Raising a lower bound a few operators at a time: 5 electrons in 5 orbitals of Cl···Cl···SiH₃ with Cl1 2.73 Å from Cl2 and 2.36 Å from Si

The reacting complex Cl···Cl···SiH₃, with Cl1 2.73 Å from Cl2 and 2.36 Å from Si, in a straight line. Bond lengths in Å: Si–H6 1.46. We keep 5 electrons in 5 localized ROHF/6-31G orbitals of the doublet, and freeze the other 46. Filled in the mean field: 1 = σ(Cl1–Si), 2 = σ(Si–H6). Half filled: 3 = p(Cl2). Empty: 4 = σ*(Cl1–Si), 5 = σ*(Si–H6).

Let a_p and b_p remove an up and a down electron from orbital p, and E_pq = a_p†a_q + b_p†b_q. Then H = Σ h_pq E_pq + ½ Σ (pq|rs) (E_pq E_rs − δ_qr E_ps) is defined by these rounded integrals, with h_pq = h_qp and (pq|rs) = (qp|rs) = (rs|pq). Any others are set to zero. That can drop small repulsion integrals, apart from their mean field, which we add to h. With that and the rounding, this H is only a model of the active space. Energies are in millihartree.
h11 = −1757, h22 = −1746, h33 = −1071, h44 = −1245, h55 = −1109, h12 = −54, h13 = −31, h14 = −6, h15 = −30, h23 = −3, h24 = 52, h25 = 11, h34 = 56, h35 = −17, h45 = 91
(11|11) = 495, (11|22) = 233, (11|33) = 184, (11|44) = 362, (11|55) = 250, (22|22) = 568, (22|33) = 102, (22|44) = 296, (22|55) = 499, (33|33) = 523, (33|44) = 146, (33|55) = 107, (44|44) = 353, (44|55) = 301, (55|55) = 479
(12|12) = 6, (13|13) = 13, (14|14) = 80, (15|15) = 10, (24|24) = 21, (25|25) = 125, (34|34) = 7, (45|45) = 21
(11|12) = 12, (11|13) = 36, (11|14) = 68, (11|15) = −12, (11|23) = 3, (11|24) = −25, (11|25) = 35, (11|34) = −7, (11|45) = −30, (22|12) = −4, (22|13) = 22, (22|14) = −52, (22|15) = 31, (22|23) = −8, (22|24) = −2, (22|25) = −84, (22|34) = −23, (22|35) = 11, (22|45) = 2, (33|13) = −48, (33|14) = 30, (33|15) = −5, (33|23) = 5, (33|24) = −6, (33|25) = 7, (33|34) = 38, (33|35) = −7, (33|45) = −9, (44|12) = 8, (44|13) = 30, (44|14) = −7, (44|24) = −6, (44|25) = 41, (44|34) = −19, (44|35) = 2, (44|45) = −8, (55|12) = −2, (55|13) = 24, (55|14) = −48, (55|15) = 25, (55|23) = −6, (55|24) = −5, (55|25) = −78, (55|34) = −22, (55|35) = 9, (55|45) = 3
(12|13) = 2, (12|14) = −4, (12|15) = 4, (12|23) = 2, (12|24) = −9, (12|25) = 13, (12|45) = −9, (13|14) = −2, (13|24) = −2, (13|25) = 5, (13|34) = −7, (13|45) = −2, (14|15) = −15, (14|24) = −2, (14|25) = −12, (14|34) = 14, (14|35) = −3, (14|45) = −8, (15|24) = −7, (15|25) = −6, (15|34) = −2, (15|35) = 3, (15|45) = −8, (23|24) = −3, (23|25) = 5, (23|45) = −3, (24|25) = −2, (24|35) = −2, (24|45) = 18, (25|34) = −5, (25|35) = −3, (25|45) = −7, (35|45) = −2

E₀ is the lowest energy of this finite-basis H for 5 electrons with total spin 1/2. ⟨H⟩ is linear in the moments γ_pq = ⟨E_pq⟩ and Γ(pq|rs) = ⟨E_pq E_rs⟩ − δ_qr γ_ps, the spin-free one- and two-electron reduced density matrices (RDMs). As H is real, we can take the state to be real, with γ_pq = γ_qp and Γ(pq|rs) = Γ(rs|pq) = Γ(qp|sr). Minimizing ⟨H⟩ over all values of the moments that meet a chosen set of necessary conditions is a semidefinite program, and gives a lower bound (the variational 2-RDM method, or bootstrap).

Our operators are the excitations E_pq, the triplet excitations M_pq = √6 b_p†a_q, the singlet pairs S_pq = b_q a_p + b_p a_q, the triplet pairs T_pq = √6 a_q a_p, the hole pairs S† and T†, and c_p = √2 a_p and c†. The square roots only clear fractions. Averaging a state over all directions of its spin leaves γ and Γ unchanged, so we always do so, for trial states too. Then γ and Γ determine the averages of our operators' products. Normal ordering gives
⟨E_pq†E_rs⟩ = δ_pr γ_qs + Γ(qp|rs)
⟨M_pq†M_rs⟩ = 3δ_pr γ_qs − Γ(qp|rs) − 2Γ(qs|rp)
⟨S_pq†S_rs⟩ = Γ(pr|qs) + Γ(ps|qr)
⟨T_pq†T_rs⟩ = Γ(pr|qs) − Γ(ps|qr)
For holes, add 2δ_pq w_rs + 2δ_rs w_pq − δ_ps w_rq − δ_rq w_ps to each Γ(pq|rs), where w = δ − γ.

The N-representability conditions that we impose are:
- Sum rules, two for the number of electrons and one for the total spin: Σ γ_pp = 5, Σ_r Γ(pq|rr) = 4γ_pq and Σ Γ(pq|qp) = −4.
- Box bounds: 0 ≤ γ_pp ≤ 2, 0 ≤ Γ(pp|qq) ≤ 4, and any other γ is within ±1 and Γ within ±2.
- ⟨A†A⟩ ≥ 0 for each single operator A above.
- The square O†O has ⟨O†O⟩ ≥ 0 for every real combination O of the operators in a chosen basis, so that their moment matrix ⟨A†B⟩ is positive semidefinite. It has a block for each type of operator, and the constant 1 counts as type E. Complete blocks give the P (S, T), Q (S†, T†) and G (E, M) conditions.

This H is small enough to diagonalize, so we do that first. To make a trial state, we take the main kets of the exact lowest state, and optimize and round their amplitudes. This trial state, which we don't normalize, gives an upper bound. In its kets, pq creates the singlet pair a_p†b_q† + a_q†b_p†, pp creates a_p†b_p†, and a lone p creates a_p†.
ψ = 200|11 22 3⟩ − 20|11 55 3⟩ − 16|22 44 3⟩ + 4|13 22 4⟩ + 4|22 44 1⟩ − 3|11 44 3⟩ + 3|22 45 3⟩ − 2|11 22 4⟩ − 2|12 45 3⟩ + 2|44 55 3⟩ − |12 44 3⟩ − |12 55 3⟩ − |22 55 3⟩
Its energy is U ≈ −5555.642, and its correlation energy, counted from its first ket, is 21. The orbitals hold 1.98, 1.98, 1.00, 0.02 and 0.02 electrons. By the gap we mean U minus the lower bound, and by a gain or loss a rise or fall of the lower bound. We also solve with complete blocks beforehand, and use that bound and E₀ to judge our progress and decide when to stop.

We start with the operators that come nearest to annihilating ψ, those whose ⟨A†A⟩ in ψ is under 0.7 times its average over all states with this number and spin:
Block E: all but the constant, E11, E22, E31, E32, E41, E42, E43, E51, E52 and E53
Block M: all but M31, M32, M33, M41, M42, M43, M51, M52 and M53
Block S: all but S11, S12, S13, S22 and S23
Block S†: all but S34†, S35†, S44†, S45† and S55†
Block T: all but T12, T13 and T23
Block T†: all but T34†, T35† and T45†
Block c: c4, c5
Block c†: c1†, c2†
The bound is then −6407.

At each step we look for single operators or small groups that would rule out the current minimizer, and shortlist them, mainly by cheap estimates that use ψ. We try each candidate by solving again, and keep the one that raises the bound most per operator. Those that we show or work through are picked afterwards: the winner, and a sample that favours large gains and violations. Choices are made before rounding, and ties or very near ties are broken arbitrarily. Gains, losses and computed bounds follow from the rounded gaps, so a very small gain or loss shows as zero. Moments, matrix entries, weights and other diagnostics are each rounded from unrounded values, so they can disagree in the last digits, or show as zero when small. Numbers are computed in floating point unless they are called proved. Proved bounds are rounded outwards, and the windows between them come from the printed numbers, as do percentages. By the minimizer we mean the optimal moments, taken near their analytic centre if they aren't unique.

The dual solution is a certificate: it writes ⟨H⟩ as the bound plus nonnegative terms, such as weighted squares. A term's slack is its value in ψ, so the slacks add up to the gap and show where the bound, or ψ, falls short. In a tight certificate, an operator's square can therefore have a large weight only if the operator nearly annihilates ψ. A certificate's split into squares isn't unique, so squares that we quote in different places can come from different splits. In tables, O combines the new operators, and perhaps some already in the basis, so that its square has a negative average at the minimizer.

Step 1. The gap is 851. We try 41 candidates, and show 6.
Slack in each block or other part of the certificate, leaving out any that rounds to zero: box bounds 831, E 5, M 4, S 3, S† 6, T† 2.
Terms with most slack, taking at most one from each block: 125(2 + Γ(25|25)) has 225; 80(2 + Γ(14|14)) has 147; 30(2 − Γ(14|15)) has 59.
The off-diagonal moments that lower the minimizer's energy most, relative to ψ, are Γ(25|25) = −2 (−0.20 in ψ; coefficient 125 in ⟨H⟩, counting every term with this moment), Γ(14|14) = −2 (−0.16 in ψ; coefficient 80 in ⟨H⟩), Γ(14|15) = 2 (0.03 in ψ; coefficient −30 in ⟨H⟩) and Γ(14|34) = −2 (−0.02 in ψ; coefficient 28 in ⟨H⟩).
add | O | ⟨O†O⟩ | in ψ | gain
E52 | E52 − 0.8 E14 − 0.8 E15 − 0.8 E35 | −7.6 | 1.9 | 365
M41 | M24 − M34 + M41 | −18 | 5.8 | 337
M43 | M43 − 0.8 M14 + 0.8 M15 | −16 | 2.9 | 110
M52 | M15 − M23 + M52 | −18 | 5.9 | 336
S13 | S13 − 0.8 S45 + 0.8 S55 | −12 | 1.0 | 110
T12 | T34 − T35 − 0.6 T12 | −2.6 | 2.2 | 0
We keep E52, which moves an electron from σ(Si–H6) to σ*(Si–H6). The new certificate has E52 in the square of E25 + 0.28 E52 − 0.19 E55 − 0.19 E14 + …, with weight 224, and its cross terms with E52 supply all of the coefficient 125 of Γ(25|25) in ⟨H⟩.

Step 2. The gap is 486. We try 37 candidates, and show 11.
Terms with most slack: 80(2 + Γ(14|14)) has 147; 30(2 − Γ(14|15)) has 59.
(a) The minimizer has Γ(14|34) = −2 (−0.02 in ψ; coefficient 28 in ⟨H⟩) and Γ(14|15) = 2 (0.03 in ψ; coefficient −30 in ⟨H⟩). For A = M15, B = M34 and C = M41,
⟨A†A⟩ = 3γ55 − 2Γ(11|55) − Γ(15|51) = 0.04
⟨A†B⟩ = −2Γ(13|45) − Γ(15|43) = 0.00, ⟨B†B⟩ = 3γ44 − 2Γ(33|44) − Γ(34|43) = 0.04
⟨A†C⟩ = −3Γ(14|15) = −6, ⟨B†C⟩ = −3Γ(14|34) = 6, ⟨C†C⟩ = 3γ11 − 2Γ(11|44) − Γ(14|41) = 5.82
So O = A − B + C has ⟨O†O⟩ = −18, against 5.7 in ψ.
Adding M41 would constrain Γ(14|14), Γ(14|15), Γ(14|34), Γ(15|24) and 5 more, whose box-bound terms have slack 147 + 59 + 55 + 28 + 44 = 333. It gains 310.
(b) The minimizer has Γ(14|35) = 2 (0.00 in ψ; coefficient −6 in ⟨H⟩) and Γ(15|34) = 2 (0.00 in ψ; coefficient −4 in ⟨H⟩). For A = S13† and B = S45†,
⟨A†A⟩ = 2 − γ11 − γ33 + Γ(11|33) + Γ(13|31) = 0.00
⟨A†B⟩ = Γ(14|35) + Γ(15|34) = 4, ⟨B†B⟩ = 2 − γ44 − γ55 + Γ(44|55) + Γ(45|54) = 1.89
So O = A − 0.8B has ⟨O†O⟩ = −5.2, against 1.3 in ψ.
Adding S45† would constrain Γ(14|15), Γ(15|24), Γ(14|35), Γ(15|34) and Γ(24|35), whose box-bound terms have slack 59 + 28 + 12 + 8 + 8 = 115. It gains 110.
(c) The minimizer has Γ(14|35) = 2 (0.00 in ψ; coefficient −6 in ⟨H⟩), Γ(14|15) = 2 (0.03 in ψ; coefficient −30 in ⟨H⟩), γ11 = 1.96, γ55 = 0.09, Γ(14|41) = −0.01, Γ(15|51) = −0.09, Γ(15|53) = 0.00 and Γ(35|53) = −0.06. For O = E15 + E35 − E41,
⟨O†O⟩ = [γ55 + Γ(15|51)] + [γ55 + Γ(35|53)] + [γ11 + Γ(14|41)] + 2Γ(15|53) − 2Γ(14|15) − 2Γ(14|35) = 0.00 + 0.03 + 1.95 + 0.00 − 4.00 − 4.00 = −6.02, against 1.9 in ψ.
Adding E41 would constrain Γ(14|14), Γ(14|15), Γ(14|34), Γ(14|35) and 2 more, whose box-bound terms have slack 147 + 59 + 55 + 12 + 16 = 289. It gains 275.
Gains from other candidates: E53 → 32; M51 → 129; S11 → 224; S22 → 62; S44† → 249; T12 → 21; T13 → 20; T34† → 29.
We keep M41, which moves an electron from σ(Cl1–Si) to σ*(Cl1–Si) and flips its spin.

Step 3. The gap is 175.8. We try 34 candidates, and show 9.
Terms with most slack: 21(2 + Γ(24|24)) has 41; 14(2 − Γ(13|34)) has 27; 10(2 + Γ(15|15)) has 20.
Off the diagonal, the energy is lowered most by Γ(24|24) = −2 (−0.03 in ψ; coefficient 21 in ⟨H⟩), Γ(25|25) = −0.52 (−0.20 in ψ; coefficient 125 in ⟨H⟩) and Γ(13|34) = 2 (0.04 in ψ; coefficient −14 in ⟨H⟩).
The minimizer has Γ(14|35) = 2 (0.00 in ψ; coefficient −6 in ⟨H⟩), Γ(15|34) = −0.86 (0.00 in ψ; coefficient −4 in ⟨H⟩), Γ(11|33) = 1.85, Γ(13|31) = −0.90, Γ(44|55) = 0.11 and Γ(45|54) = −0.05. For O = T45 − 0.6 T13,
⟨O†O⟩ = [Γ(44|55) − Γ(45|54)] + 0.36[Γ(11|33) − Γ(13|31)] − 1.2[Γ(14|35) − Γ(15|34)] = 0.16 + 0.99 − 3.43 = −2.28, against 1.1 in ψ.
Adding T13 would constrain Γ(13|34) and Γ(14|35), whose box-bound terms have slack 27 + 8 = 35. It gains 27.7.
Other candidates:
add | O | ⟨O†O⟩ | in ψ | gain
E42 | E24 + E42 − 0.9 E35 | −5.7 | 1.9 | 61.7
M42 | M23 + 0.6 M42 | −5.2 | 2.2 | 64.0
M51 | M15 − 0.6 M51 | −5.2 | 2.1 | 39.5
S11 | S55 + 0.6 S11 | −3.5 | 1.4 | 19.7
S13 | S55 + 0.9 S13 | −6.4 | 0.84 | 42.2
S22 | S34 − 0.7 S22 | −3.8 | 1.9 | 62.7
S45† | S23† − 0.7 S45† | −1.9 | 1.0 | 15.7
T45† | T13† − 0.4 T45† | −1.4 | 1.0 | 10.8
We keep M42, which moves an electron from σ(Si–H6) to σ*(Cl1–Si) and flips its spin. The new certificate has M42 in the square of M24 − 0.96 M15 + 0.92 M21 − 0.2 M42 + …, with weight 18, and its cross terms with M42 supply all of the coefficient 21 of Γ(24|24) in ⟨H⟩.

Step 4. The gap is 111.8. We try 34 candidates, and show 11.
Slack by part: box bounds 67, E 22, M 17, S 1, S† 4, T† 1.
(a) The minimizer has Γ(15|15) = −2 (−0.01 in ψ; coefficient 10 in ⟨H⟩), γ11 = 1.92, γ55 = 0.13, Γ(11|11) = 1.84 and Γ(55|55) = 0.01. For O = S11† + 0.7 S55†,
⟨O†O⟩ = [4 − 4γ11 + 2Γ(11|11)] + 0.49[4 − 4γ55 + 2Γ(55|55)] + 2.8Γ(15|15) = 0.00 + 1.72 − 5.60 = −3.88, against 1.9 in ψ.
Adding S55† would constrain Γ(15|15) and Γ(15|35), whose box-bound terms have slack 20 + 12 = 32. It gains 46.9.
(b) The minimizer has Γ(15|51) = −0.12. For O = E15 + 0.6 E51,
⟨O†O⟩ = [γ55 + Γ(15|51)] + 0.36[γ11 + Γ(15|51)] + 1.2Γ(15|15) = 0.01 + 0.65 − 2.40 = −1.74, against 0.70 in ψ.
Adding E51 would constrain Γ(15|15) and Γ(15|35), whose box-bound terms have slack 20 + 12 = 32. It gains 33.6.
(c) The minimizer has Γ(13|34) = 2 (0.04 in ψ; coefficient −14 in ⟨H⟩), γ33 = 1.00, Γ(13|31) = −0.89 and Γ(34|43) = 0.05. For O = E13 − 0.8 E43,
⟨O†O⟩ = [γ33 + Γ(13|31)] + 0.64[γ33 + Γ(34|43)] − 1.6Γ(13|34) = 0.11 + 0.67 − 3.20 = −2.42, against 0.58 in ψ.
Adding E43 would constrain Γ(13|34), whose box-bound term has slack 27. It gains 31.1.
Gains from other candidates: E31 → 22.9; E41 → 12.1; M51 → 39.7; M53 → 12.2; S13 → 41.6; S35† → 1.0; S45† → 7.9; T45† → 7.3.
We keep S55†, which puts a singlet pair into σ*(Si–H6). To see why S22† and S55† go together, note that S22†|11 55 3⟩ = S55†|11 22 3⟩. These kets have amplitudes −20 and 200 in ψ, so they cancel in S22† + 0.1 S55†. Its square averages to 0.0010 in ψ, against 0.041 for S22† alone. The new certificate has S55† in the square of S22† − 0.47 S25† + 0.19 S55† + 0.15 S11† + …, with weight 88, and its cross terms with S55† supply all of the coefficient 10 of Γ(15|15) in ⟨H⟩.

Step 5. The gap is 64.9. We try 33 candidates, and show 11.
Slack by part: box bounds 36, E 9, M 14, S 1, S† 4, T† 1.
Terms with most slack: 14(2 − Γ(13|34)) has 27; 4.0(2 − Γ(14|35)) has 8; the square of M14 − 0.47 M15 + 0.41 M34 − 0.24 M41 + … with weight 51 has 7.
(a) The minimizer has Γ(13|34) = 2 (0.04 in ψ; coefficient −14 in ⟨H⟩), Γ(11|33) = 1.91, Γ(13|31) = −0.91, Γ(14|33) = −0.11, Γ(33|44) = 0.08 and Γ(34|43) = 0.00. For O = S34 − 0.8 S13,
⟨O†O⟩ = [Γ(33|44) + Γ(34|43)] + 0.64[Γ(11|33) + Γ(13|31)] − 1.6[Γ(13|34) + Γ(14|33)] = 0.08 + 0.64 − 3.02 = −2.30, against 0.61 in ψ.
Adding S13 would constrain Γ(13|34) and Γ(14|35), whose box-bound terms have slack 27 + 8 = 35. It gains 31.1.
(b) The minimizer has γ33 = 1.00, γ44 = 0.07, Γ(11|44) = 0.03, Γ(14|41) = −0.01 and Γ(33|33) = 0.00. For O = M14 + 0.7 M33,
⟨O†O⟩ = [3γ44 − 2Γ(11|44) − Γ(14|41)] + 0.49[3γ33 − 3Γ(33|33)] − 1.4[2Γ(13|34) + Γ(14|33)] = 0.16 + 1.47 − 5.45 = −3.82, against 1.4 in ψ.
Adding M33 would constrain Γ(13|34), whose box-bound term has slack 27. It gains 25.7.
(c) For O = E13 − 0.8 E43,
⟨O†O⟩ = [γ33 + Γ(13|31)] + 0.64[γ33 + Γ(34|43)] − 1.6Γ(13|34) = 0.09 + 0.64 − 3.20 = −2.47, against 0.58 in ψ.
Adding E43 would constrain Γ(13|34), whose box-bound term has slack 27. It gains 31.9.
Gains from other candidates: the constant → 8.6; E11 → 6.3; E51 → 3.7; E53 → 7.6; M32 → 1.0; M43 → 25.4; T13 → 27.9; T45† → 7.1.
We keep E43, which moves an electron from p(Cl2) to σ*(Cl1–Si).

If a square averages to −v at the minimizer, forcing it up to zero should raise the bound by about kv²/2, where k is its stiffness. A new operator often gains more than that, since it allows other squares too. One extra solve gives the stiffness of every square: 1/k = gᵀ(∇²Φ)⁻¹g, where g is the gradient of that average with respect to the independent moments, and Φ = −μ Σ log det is the interior-point solver's barrier, summed over the blocks and scalar inequalities, at the central path's point with μ = gap/200. These estimates can be a poor guide, so we leave them out at steps where box bounds account for much of the gap.

Step 6. The gap is 33.0. We try 31 candidates, and show 10.
Terms with most slack: the square of M14 − 0.46 M15 − 0.37 M35 − 0.3 M22 + … with weight 45 has 8; the square of E25 + 0.25 E52 − 0.25 E14 + 0.22 E13 + … with weight 111 has 6; the square of S22† − 0.34 S25† + 0.27 S11† + 0.2 S55† + … with weight 78 has 3.5.
(a) The minimizer has Γ(14|33) = −0.122 (−0.02 in ψ; coefficient 60 in ⟨H⟩), γ14 = −0.002, γ33 = 1.000, γ44 = 0.07, Γ(14|41) = −0.01 and Γ(33|33) = 0.01. For O = E14 + E33 − 0.9,
⟨O†O⟩ = [γ44 + Γ(14|41)] + [γ33 + Γ(33|33)] + 0.81 + 2Γ(14|33) − 1.8γ14 − 1.8γ33 = 0.060 + 1.010 + 0.810 − 0.244 + 0.004 − 1.800 = −0.160, against 0.021 in ψ.
Adding the constant would give the enlarged matrix the lowest eigenvalue −0.082, whose eigenvector's square has stiffness 1000, which suggests a gain of 3.4. It gains 8.6.
(b) The minimizer has Γ(14|35) = 0.72 (0.00 in ψ; coefficient −6 in ⟨H⟩) and Γ(13|31) = −0.90 (−0.99 in ψ; coefficient 13 in ⟨H⟩). For A = T13† and B = T45†,
⟨A†A⟩ = 6 − 3γ11 − 3γ33 + Γ(11|33) − Γ(13|31) = 0.01
⟨A†B⟩ = Γ(14|35) − Γ(15|34) = 0.80, ⟨B†B⟩ = 6 − 3γ44 − 3γ55 + Γ(44|55) − Γ(45|54) = 5.63
So O = A − 0.1B has ⟨O†O⟩ = −0.094, against 0.081 in ψ.
Adding T45† would give eigenvalue −0.13 and stiffness 84, so we expect 0.7. It gains 1.4.
(c) The minimizer has Γ(25|25) = −0.39 (−0.20 in ψ; coefficient 125 in ⟨H⟩), Γ(22|22) = 1.89 and Γ(55|55) = 0.01. For O = S55 + 0.2 S22,
⟨O†O⟩ = 2Γ(55|55) + 0.08Γ(22|22) + 0.8Γ(25|25) = 0.020 + 0.151 − 0.312 = −0.141, against 0.040 in ψ.
Adding S22 would give eigenvalue −0.22 and stiffness 210, so we expect 5.1. It gains 8.6.
Gains from other candidates: E22 → 7.9; E31 → 0.6; E53 → 2.5; M43 → 3.8; M52 → 1.8; S44† → 6.1; S45† → 3.7.
We keep the constant.

Step 7. The gap is 24.36. We try 32 candidates, and show 7.
Slack by part: E 6.8, M 11.1, S 2.2, S† 3.2, T 0.2, T† 0.9.
(a) The minimizer has γ44 = 0.061 (0.02 in ψ), Γ(44|55) = 0.064 (0.00 in ψ), Γ(11|11) = 1.888 (1.98 in ψ), γ11 = 1.943, γ55 = 0.054, Γ(11|44) = 0.017, Γ(11|55) = 0.089, Γ(44|44) = 0.051 and Γ(55|55) = 0.003. For O = E44 + 0.8 E11 − 0.7 E55 − 1.5,
⟨O†O⟩ = [γ44 + Γ(44|44)] + 0.64[γ11 + Γ(11|11)] + 0.49[γ55 + Γ(55|55)] + 2.25 + 1.6Γ(11|44) − 1.4Γ(44|55) − 3γ44 − 1.12Γ(11|55) − 2.4γ11 + 2.1γ55 = 4.842 (diagonal) − 4.895 (cross terms) = −0.053, against 0.031 in ψ.
Adding E11 would give eigenvalue −0.022 and stiffness 3800, so we expect 0.92. It gains 7.47.
(b) The minimizer has Γ(14|35) = 0.54 (0.00 in ψ; coefficient −6 in ⟨H⟩), γ33 = 1.00, Γ(15|34) = −0.05, Γ(15|51) = −0.04, Γ(33|44) = 0.07 and Γ(34|43) = 0.01. For O = M15 + 0.3 M43,
⟨O†O⟩ = [3γ55 − 2Γ(11|55) − Γ(15|51)] + 0.09[3γ33 − 2Γ(33|44) − Γ(34|43)] − 0.6[2Γ(14|35) + Γ(15|34)] = 0.02 + 0.26 − 0.62 = −0.34, against 0.27 in ψ.
Adding M43 would give eigenvalue −0.45 and stiffness 10, so we expect 1.0. It gains 3.78.
Gains from other candidates: E53 → 1.39; S22 → 7.16; S44† → 6.84; T13 → 0.32; T23 → 0.15.
We keep E11, which counts the electrons in σ(Cl1–Si). The sum E11 + E44 counts the electrons in σ(Cl1–Si) and σ*(Cl1–Si) together, and that number fluctuates much less than its parts: its variance is 0.0020 in ψ, against 0.029 for E11 alone. The new certificate has E11 in the square of E11 + 0.78 E44 + 0.25 E14 − 2.63 + …, with weight 192, and its cross terms with E11 supply 97 of the coefficient 136 of Γ(11|14) in ⟨H⟩.

Step 8. The gap is 16.89. We try 32 candidates, and show 10.
Slack by part: E 5.7, M 7.7, S 0.8, S† 2.3, T 0.1, T† 0.3.
(a) The minimizer has Γ(24|24) = −0.20 (−0.03 in ψ; coefficient 21 in ⟨H⟩) and Γ(11|11) = 1.93 (1.98 in ψ). For A = S11†, B = S22†, C = S44† and D = S55†,
⟨A†A⟩ = 4 − 4γ11 + 2Γ(11|11) = 0.01
⟨A†B⟩ = 2Γ(12|12) = 0.025, ⟨B†B⟩ = 4 − 4γ22 + 2Γ(22|22) = 0.07
⟨A†C⟩ = 2Γ(14|14) = −0.47, ⟨B†C⟩ = 2Γ(24|24) = −0.40, ⟨C†C⟩ = 4 − 4γ44 + 2Γ(44|44) = 3.87
⟨A†D⟩ = 2Γ(15|15) = −0.19, ⟨B†D⟩ = 2Γ(25|25) = −0.52, ⟨C†D⟩ = 2Γ(45|45) = −0.01, ⟨D†D⟩ = 4 − 4γ55 + 2Γ(55|55) = 3.90
So O = A + 0.9B + 0.2C + 0.2D has ⟨O†O⟩ = −0.17, against 0.091 in ψ.
Adding S44† would give eigenvalue −0.10 and stiffness 840, so we expect 4.2. It gains 4.15.
(b) The minimizer has γ23 = 0.11 (0.00 in ψ; coefficient −6 in ⟨H⟩) and γ55 = 0.031 (0.021 in ψ). For A = T25†, B = T24† and C = T35†,
⟨A†A⟩ = 6 − 3γ22 − 3γ55 + Γ(22|55) − Γ(25|52) = 0.027
⟨A†B⟩ = −3γ45 + Γ(22|45) − Γ(24|52) = 0.021, ⟨B†B⟩ = 6 − 3γ22 − 3γ44 + Γ(22|44) − Γ(24|42) = 0.04
⟨A†C⟩ = −3γ23 + Γ(23|55) − Γ(25|53) = −0.33, ⟨B†C⟩ = Γ(23|45) − Γ(25|43) = −0.01, ⟨C†C⟩ = 6 − 3γ33 − 3γ55 + Γ(33|55) − Γ(35|53) = 2.96
So O = A − 0.3B + 0.1C has ⟨O†O⟩ = −0.018, against 0.037 in ψ.
Adding T35† would give eigenvalue −0.025 and stiffness 4.1, so we expect less than 0.01. It gains 0.03.
Gains from other candidates: E53 → 1.23; M43 → 2.63; M52 → 2.54; M53 → 0.98; S22 → 2.19; S34†, S44† and S45† → 8.29; S34† and S45† → 2.71; S44† and S45† → 6.98.
We keep S44†, which puts a singlet pair into σ*(Cl1–Si). Note that S11†|22 44 3⟩ = S44†|11 22 3⟩. These kets have amplitudes −16 and 200 in ψ, so they cancel in S11† + 0.08 S44†. Its square averages to 0.0019 in ψ, against 0.027 for S11† alone. The new certificate has S44† in the square of S11† + 0.84 S22† + 0.66 S14† + 0.14 S44† + …, with weight 44, and its cross terms with S44† supply 20 of the coefficient 21 of Γ(24|24) in ⟨H⟩.

Step 9. The gap is 12.74. We try 29 candidates, and show 6.
Off the diagonal, the energy is lowered most by Γ(25|25) = −0.25 (−0.20 in ψ; coefficient 125 in ⟨H⟩), Γ(15|22) = −0.09 (0.00 in ψ; coefficient 62 in ⟨H⟩) and Γ(14|14) = −0.21 (−0.16 in ψ; coefficient 80 in ⟨H⟩).
add | lowest eigenvector of the enlarged matrix | eigenvalue −v | eigenvector's square in ψ | k | kv²/2 | gain
E42 | 0.8 E35 + 0.3 E23 + 0.2 E15 − 0.2 E42 + … | −0.077 | 0.081 | 120 | 0.36 | 1.57
E53 | 0.7 E14 + 0.6 E24 − 0.4 E53 + 0.04 E25 + … | −0.22 | 0.17 | 33 | 0.80 | 1.52
M43 | 0.7 M15 + 0.6 M25 + 0.3 M43 − 0.2 M14 + … | −0.29 | 0.29 | 19 | 0.80 | 2.46
S13 | 0.8 S45 + 0.3 S34 − 0.3 S13 − 0.2 S44 + … | −0.11 | 0.10 | 9.4 | 0.06 | 0.76
S45† | 0.6 S23† + 0.6 S13† + 0.3 S11† − 0.2 S45† + … | −0.11 | 0.11 | 150 | 0.91 | 2.83
T23 | 0.9 T45 + 0.2 T15 + 0.2 T14 − 0.1 T23 + … | −0.026 | 0.044 | 180 | 0.06 | 0.11
We keep S45†, which puts a singlet pair into σ*(Cl1–Si) and σ*(Si–H6).

Step 10. The gap is 9.91. We try 27 candidates, and show 10.
Terms with most slack: the square of E33 − 0.74 E25 + 0.74 E14 − 1.52 + … with weight 63 has 2.2; the square of M14 − 0.89 M23 − 0.4 M15 − 0.29 M21 + … with weight 13 has 1.3.
(a) The minimizer has Γ(14|23) = −0.17 (0.00 in ψ; coefficient 0 in ⟨H⟩), Γ(14|14) = −0.22 (−0.16 in ψ; coefficient 80 in ⟨H⟩), γ11 = 1.97, γ33 = 1.004, γ44 = 0.031, Γ(14|32) = −0.007, Γ(14|41) = −0.006 and Γ(23|32) = −0.984. For O = E14 + 0.9 E23 + 0.2 E41,
⟨O†O⟩ = [γ44 + Γ(14|41)] + 0.81[γ33 + Γ(23|32)] + 0.04[γ11 + Γ(14|41)] + 1.8Γ(14|32) + 0.4Γ(14|14) + 0.36Γ(14|23) = 0.025 + 0.016 + 0.079 − 0.013 − 0.088 − 0.061 = −0.042, against 0.038 in ψ.
Adding E41 would give eigenvalue −0.044 and stiffness 330, so we expect 0.32. It gains 1.54.
(b) The minimizer has Γ(23|24) = 0.15 (0.00 in ψ; coefficient −6 in ⟨H⟩). For A = S22†, B = S34† and C = S55†,
⟨A†A⟩ = 4 − 4γ22 + 2Γ(22|22) = 0.06
⟨A†B⟩ = 2Γ(23|24) = 0.29, ⟨B†B⟩ = 2 − γ33 − γ44 + Γ(33|44) + Γ(34|43) = 0.99
⟨A†C⟩ = 2Γ(25|25) = −0.46, ⟨B†C⟩ = 2Γ(35|45) = 0.00, ⟨C†C⟩ = 4 − 4γ55 + 2Γ(55|55) = 3.93
So O = A − 0.3B + 0.1C has ⟨O†O⟩ = −0.078, against 0.090 in ψ.
Adding S34† would give eigenvalue −0.12 and stiffness 110, so we expect 0.79. It gains 1.31.
(c) The minimizer has Γ(22|23) = 0.109 (0.00 in ψ; coefficient −16 in ⟨H⟩), γ22 = 1.970 (1.979 in ψ), Γ(22|22) = 1.968 and Γ(22|33) = 1.97. For O = M22 + 0.1 M32,
⟨O†O⟩ = [3γ22 − 3Γ(22|22)] + 0.01[3γ22 − 2Γ(22|33) − Γ(23|32)] − 0.6Γ(22|23) = 0.006 + 0.030 − 0.065 = −0.029, against 0.031 in ψ.
Adding M32 would give eigenvalue −0.11 and stiffness 1.3, so we expect 0.01. It gains 0.52.
Gains from other candidates: M43 → 0.58; M52 → 1.17; S11 → 0.25; S12 → 0.15; S22 → 1.24; T35† → 0.03; T45† → 0.16.
We keep E41, which moves an electron from σ(Cl1–Si) to σ*(Cl1–Si). Note that E14|22 44 3⟩ = E41|11 22 3⟩. These kets have amplitudes −16 and 200 in ψ, so they cancel in E14 + 0.08 E41. Its square averages to 0.0015 in ψ, against 0.014 for E14 alone.

Step 11. The gap is 8.37. We try 25 candidates, and show 10.
Slack by part: E 3.7, M 2.4, S 0.4, S† 1.5, T† 0.4.
(a) The minimizer has γ23 = 0.10 (0.00 in ψ; coefficient −6 in ⟨H⟩). For A = T25† and B = T35†,
⟨A†A⟩ = 6 − 3γ22 − 3γ55 + Γ(22|55) − Γ(25|52) = 0.015
⟨A†B⟩ = −3γ23 + Γ(23|55) − Γ(25|53) = −0.31, ⟨B†B⟩ = 6 − 3γ33 − 3γ55 + Γ(33|55) − Γ(35|53) = 2.97
So O = A + 0.1B has ⟨O†O⟩ = −0.017, against 0.032 in ψ.
Adding T35† would give eigenvalue −0.024 and stiffness 3.1, so we expect less than 0.01. It gains 0.02.
(b) The minimizer has Γ(15|24) = 0.13 (0.02 in ψ; coefficient −14 in ⟨H⟩) and Γ(25|25) = −0.226 (−0.198 in ψ; coefficient 125 in ⟨H⟩). For A = M25, B = M14, C = M52 and D = M41,
⟨A†A⟩ = 3γ55 − 2Γ(22|55) − Γ(25|52) = 0.066
⟨A†B⟩ = −2Γ(12|54) − Γ(14|52) = −0.017, ⟨B†B⟩ = 3γ44 − 2Γ(11|44) − Γ(14|41) = 0.067
⟨A†C⟩ = −3Γ(25|25) = 0.68, ⟨B†C⟩ = −Γ(14|25) − 2Γ(15|24) = −0.27, ⟨C†C⟩ = 3γ22 − 2Γ(22|55) − Γ(25|52) = 5.90
⟨A†D⟩ = −Γ(14|25) − 2Γ(15|24) = −0.27, ⟨B†D⟩ = −3Γ(14|14) = 0.60, ⟨C†D⟩ = −2Γ(12|54) − Γ(14|52) = −0.02, ⟨D†D⟩ = 3γ11 − 2Γ(11|44) − Γ(14|41) = 5.91
So O = A − 0.8B − 0.2C + 0.1D has ⟨O†O⟩ = −0.076, against 0.056 in ψ.
Adding M52 would give eigenvalue −0.075 and stiffness 2.1, so we expect 0.01. It gains 1.70.
(c) The minimizer has Γ(55|55) = 0.014 (0.020 in ψ), Γ(25|25) = −0.226 (−0.198 in ψ; coefficient 125 in ⟨H⟩) and Γ(22|22) = 1.97. For O = S55 + 0.1 S22,
⟨O†O⟩ = 2Γ(55|55) + 0.02Γ(22|22) + 0.4Γ(25|25) = 0.028 + 0.039 − 0.090 = −0.023, against 0.0004 in ψ.
Adding S22 would give eigenvalue −0.063 and stiffness 470, so we expect 0.93. It gains 1.53.
Gains from other candidates: E31 → 1.21; E32 → 0.97; E42 → 1.14; E53 → 0.05; M32 → 0.78; S13 → 0.11; S34† → 1.38.
We keep M52, which moves an electron from σ(Si–H6) to σ*(Si–H6) and flips its spin. Note that M25|11 55 3⟩ = −M52|11 22 3⟩. These kets have amplitudes −20 and 200 in ψ, so they cancel in M25 − 0.1 M52. Its square averages to 0.00086 in ψ, against 0.060 for M25 alone. The new certificate has M52 in the square of M25 + 0.19 M23 + 0.15 M22 − 0.11 M52 + …, with weight 77, and its cross terms with M52 supply 52 of the coefficient 125 of Γ(25|25) in ⟨H⟩.

Step 12. The gap is 6.67. We try 23 candidates, and show 7.
Terms with most slack: the square of E13 − 0.98 E14 − 0.67 E33 + 1.26 + … with weight 39 has 1.3; the square of M25 + 0.89 M23 − 0.45 M11 + 0.44 M55 + … with weight 15 has 1.1.
Off the diagonal, the energy is lowered most by Γ(14|14) = −0.20 (−0.16 in ψ; coefficient 80 in ⟨H⟩), Γ(25|25) = −0.213 (−0.198 in ψ; coefficient 125 in ⟨H⟩), Γ(13|34) = 0.17 (0.04 in ψ; coefficient −14 in ⟨H⟩) and γ34 = −0.026 (−0.010 in ψ; coefficient 112 in ⟨H⟩).
add | eigenvector | −v | in ψ | k | kv²/2 | gain
E31 | 0.6 E34 − 0.5 E25 + 0.5 E24 − 0.2 E31 + … | −0.059 | 0.052 | 45 | 0.08 | 1.10
M32 | 0.8 M24 + 0.5 M22 + 0.3 M14 + 0.2 M32 + … | −0.10 | 0.10 | 110 | 0.55 | 0.91
S11 | 0.9 S44 + 0.4 S55 + 0.3 S33 + 0.09 S11 + … | −0.019 | 0.013 | 11 | <0.01 | 0.25
S12 | 0.8 S45 + 0.4 S44 + 0.2 S55 − 0.04 S12 + … | −0.0027 | 0.0056 | 8300 | 0.03 | 0.07
S22 | 0.7 S55 − 0.6 S34 + 0.4 S44 + 0.1 S22 + … | −0.054 | 0.022 | 570 | 0.83 | 1.09
S34† | 0.8 S22† + 0.4 S13† − 0.3 S34† − 0.2 S24† + … | −0.12 | 0.092 | 150 | 1.1 | 1.06
T34† | 0.6 T12† + 0.6 T13† − 0.4 T14† − 0.1 T34† + … | −0.020 | 0.044 | 430 | 0.09 | 0.16
We keep E31, which moves an electron from σ(Cl1–Si) to p(Cl2).

Step 13. The gap is 5.57. We try 24 candidates, and show 10.
add | eigenvector | −v | in ψ | k | kv²/2 | gain
E42 | 0.8 E23 − 0.3 E24 + 0.3 E13 − 0.1 E42 + … | −0.014 | 0.027 | 3000 | 0.29 | 0.45
E51 | 0.6 E14 + 0.5 E23 − 0.4 E35 − 0.04 E51 + … | −0.0027 | 0.0083 | 8600 | 0.03 | 0.23
E53 | 0.7 E14 + 0.5 E24 − 0.4 E15 − 0.08 E53 + … | −0.0055 | 0.0094 | 15 | <0.01 | 0.12
M32 | 0.9 M24 + 0.2 M22 + 0.2 M32 − 0.2 M25 + … | −0.082 | 0.10 | 200 | 0.67 | 0.64
M51 | 0.7 M14 + 0.4 M25 − 0.3 M11 + 0.03 M51 + … | −0.0051 | 0.011 | 5200 | 0.07 | 0.11
M53 | 0.5 M15 − 0.5 M25 + 0.4 M23 − 0.03 M53 + … | −0.0028 | 0.023 | 19 | <0.01 | 0.04
S34† | 0.9 S22† + 0.3 S13† − 0.3 S34† + 0.1 S33† + … | −0.13 | 0.095 | 160 | 1.4 | 1.16
S22 | 0.7 S55 − 0.6 S34 + 0.4 S44 + 0.1 S22 + … | −0.056 | 0.024 | 570 | 0.89 | 1.16
S23 | 0.7 S33 + 0.4 S45 + 0.3 S44 − 0.09 S23 + … | −0.0070 | 0.011 | 54 | <0.01 | 0.06
S35† | 0.8 S22† + 0.4 S25† + 0.3 S33† + 0.07 S35† + … | −0.0051 | 0.0083 | 23 | <0.01 | 0.11
We keep S34†, which puts a singlet pair into p(Cl2) and σ*(Cl1–Si). The new certificate has S34† in the square of S13† + 0.89 S14† + 0.8 S11† − 0.12 S34† + …, with weight 30, and its cross terms with S34† supply −6.9 of the coefficient −14 of Γ(13|34) in ⟨H⟩.

Step 14. The gap is 4.41. We try 27 candidates, and show 10.
Slack by part: E 2.06, M 0.86, S 0.44, S† 0.99, T 0.03, T† 0.03.
Terms with most slack: the square of E25 + 0.96 E44 + 0.95 E11 − 1.89 + … with weight 38 has 0.8; the square of S11† + 0.79 S22† + 0.67 S13† + 0.62 S14† + … with weight 55 has 0.7.
Off the diagonal, the energy is lowered most by Γ(14|14) = −0.184 (−0.159 in ψ; coefficient 80 in ⟨H⟩), γ34 = −0.027 (−0.010 in ψ; coefficient 112 in ⟨H⟩), Γ(13|22) = −0.036 (−0.004 in ψ; coefficient 44 in ⟨H⟩) and Γ(13|34) = 0.14 (0.04 in ψ; coefficient −14 in ⟨H⟩).
add | eigenvector | −v | in ψ | k | kv²/2 | gain
E32 | 0.7 E14 + 0.6 E25 − 0.2 E15 + 0.07 E32 + … | −0.0040 | 0.0064 | 53 | <0.01 | 0.14
E42 | 0.6 E24 − 0.5 E35 − 0.3 E13 + 0.05 E42 + … | −0.0049 | 0.011 | 3800 | 0.05 | 0.10
M33 | 0.9 M14 − 0.2 M15 − 0.1 M24 + 0.07 M33 + … | −0.015 | 0.014 | 230 | 0.03 | 0.43
M33, M43, M51 | 0.9 M14 − 0.3 M15 − 0.2 M25 + 0.1 M34 + … | −0.023 | 0.015 | 4.5 | <0.01 | 1.14
M43 | 0.6 M25 − 0.5 M14 + 0.4 M15 + 0.06 M43 + … | −0.011 | 0.013 | 1400 | 0.08 | 0.22
M51 | 0.8 M14 + 0.4 M25 − 0.4 M15 + 0.03 M51 + … | −0.0027 | 0.0062 | 6300 | 0.02 | 0.06
S11, S13, S22 | 0.7 S44 + 0.7 S55 + 0.1 S33 − 0.1 S34 + … | −0.046 | 0.0052 | 510 | 0.54 | 1.01
S11, S22 | 0.7 S44 + 0.7 S55 + 0.1 S33 + 0.1 S22 + … | −0.040 | 0.0029 | 600 | 0.48 | 0.65
S22 | 0.8 S55 + 0.5 S44 − 0.1 S14 + 0.1 S22 + … | −0.024 | 0.010 | 940 | 0.27 | 0.46
S35† | 0.9 S22† + 0.2 S25† + 0.2 S13† + 0.08 S35† + … | −0.0061 | 0.0094 | 72 | <0.01 | 0.17
We keep S22, which takes a singlet pair from σ(Si–H6). Note that S55|11 55 3⟩ = S22|11 22 3⟩. These kets have amplitudes −20 and 200 in ψ, so they cancel in S55 + 0.1 S22. Its square averages to 0.00038 in ψ, against 0.040 for S55 alone. The new certificate has S22 in the square of S55 − 0.44 S25 + 0.24 S44 + 0.11 S22 + …, with weight 42, and its cross terms with S22 supply 4.4 of the coefficient 21 of Γ(24|24) in ⟨H⟩.

Steps 15 to 17, showing only what we keep:
step | gap | add | O | ⟨O†O⟩ | in ψ | gain
15 | 3.95 | M33, M43, M51 | M14 + 0.1 M33 − 0.1 M41 − 0.03 M43 + 0.02 M51 | −0.013 | 0.023 | 1.20
16 | 2.746 | M32 | M22 − 0.8 M25 + 0.08 M52 + 0.06 M32 | −0.0082 | 0.013 | 0.239
17 | 2.507 | M53 | M15 − 0.6 M55 − 0.07 M53 + 0.04 M43 | −0.0084 | 0.023 | 0.156

With 19 operators added, the bound is −5557.993 and the gap is 2.351. We stop here to keep the program small.

To judge what completing one block would gain, we can add up kv²/2 over the negative eigenvectors that it would have at the last minimizer:
block | lowest eigenvalue | Σ kv²/2 | gain
E | −0.013 | 0.10 | 0.338
M | −0.0051 | 0.010 | 0.027
S | −0.017 | 0.22 | 0.317
S† | −0.0035 | 0.014 | 0.113
T | −0.00049 | 0.001 | 0.010
T† | −0.00022 | <0.001 | 0.000
Completing every block, which gives all of P, Q and G, would leave a gap of 1.678. Adding the T1 and T2 conditions as well, ⟨O†O + OO†⟩ ≥ 0 for every cubic O, would leave 0.395.

To see which of the first 16 choices still matter, we take each out of the final basis in turn:
operators | gain when added | loss if removed now
E52 | 365 | 2.43
M41 | 310 | 2.11
M42 | 64.0 | 0.051
S55† | 46.9 | 1.50
E43 | 31.9 | 0.403
1 | 8.6 | 1.14
E11 | 7.47 | 0.599
S44† | 4.15 | 1.77
S45† | 2.83 | 0.163
E41 | 1.54 | 1.76
M52 | 1.70 | 1.46
E31 | 1.10 | 0.79
S34† | 1.16 | 0.200
S22 | 0.46 | 0.487
M33, M43, M51 | 1.20 | 1.44
M32 | 0.239 | 0.277

Every eigenstate is also stationary, with ⟨[H, E_pq]⟩ = 0, which is linear in the same moments.
This is what the most violated of these conditions would have gained at step 2, where the gap was 486 and our choice gained 310:
condition | value at the minimizer | gain
⟨[H, E13]⟩ = 0 | −298 | 16
⟨[H, E14]⟩ = 0 | −421 | 28
⟨[H, E15]⟩ = 0 | 290 | 18
⟨[H, E34]⟩ = 0 | −429 | 16
⟨[H, E35]⟩ = 0 | 251 | 0
Imposing them for all p and q gains 157 at that step, 0.055 with the final basis, and 0.000 with complete blocks.

A cheaper search takes the candidate with the highest score per operator at each step, without trying the others. Let −v be the lowest eigenvalue that the candidate's block would have at the minimizer, and s the average in ψ of that eigenvector's square. To offset the factors √6, we divide the violations in blocks M, T and T† by 3 before comparing them. From the same start, each score picks up to 13 operators, and stops sooner if it finds no candidate that fits. These are its picks, and the gap after each:
By the violation v: S45† → 697; S55† → 404; S44† → 152.5; S34† → 107.0; S35† → 87.0; E41 → 52.3; E52 → 19.66; E22 → 10.76; E31 → 9.28; S11 → 7.79; S22 → 6.24; S13 → 5.62; S12 → 5.10.
By the relative violation v/(v + s): S13 → 741; S34† → 720; S23 → 692; S35† → 673; S45† → 550; S12 → 518; E53 → 503; E32 → 476; S22 → 214.5; E22 → 202.0; S11 → 37.5; S55† → 32.9; S44† → 28.12.
By their product v²/(v + s): S45† → 697; S55† → 404; S34† → 359; S44† → 107.0; S35† → 87.0; E41 → 52.3; E52 → 19.66; E22 → 10.76; S11 → 9.44; S22 → 7.40; E31 → 6.24; S13 → 5.62; S12 → 5.10.
The search above left 4.41 after 13 operators.

The sum-of-squares certificate for the conditions that we chose, rounded to rational numbers and verified in exact arithmetic, proves E₀ ≥ −5557.994. These are some of its main squares:
weight | operator | slack
334 | E33 + 0.42 E11 + 0.32 E44 − 1.83 + … | 0.36
160 | E25 + 0.29 E44 + 0.28 E11 − 0.57 + … | 0.21
113 | E11 + E44 − 0.32 E54 − 2 + … | 0.28
111 | M14 − 0.15 M15 − 0.15 M44 − 0.1 M25 + … | 0.16
94 | S22† − 0.31 S25† − 0.22 S12† + 0.14 S11† + … | 0.16
61 | M25 + 0.4 M55 − 0.15 M44 − 0.1 M52 + … | 0.19
The sum E11 + E44 counts the electrons in σ(Cl1–Si) and σ*(Cl1–Si) together, and that number fluctuates much less than its parts: its variance is 0.0020 in ψ, against 0.030 for E44 alone.

With the trial state, we have proved −5557.994 ≤ E₀ ≤ −5555.642, a window of 2.352, or 11% of ψ's correlation energy. Our earlier diagonalization gave E₀ ≈ −5556.007, so the lower bound is off by 1.987 and the upper by 0.365.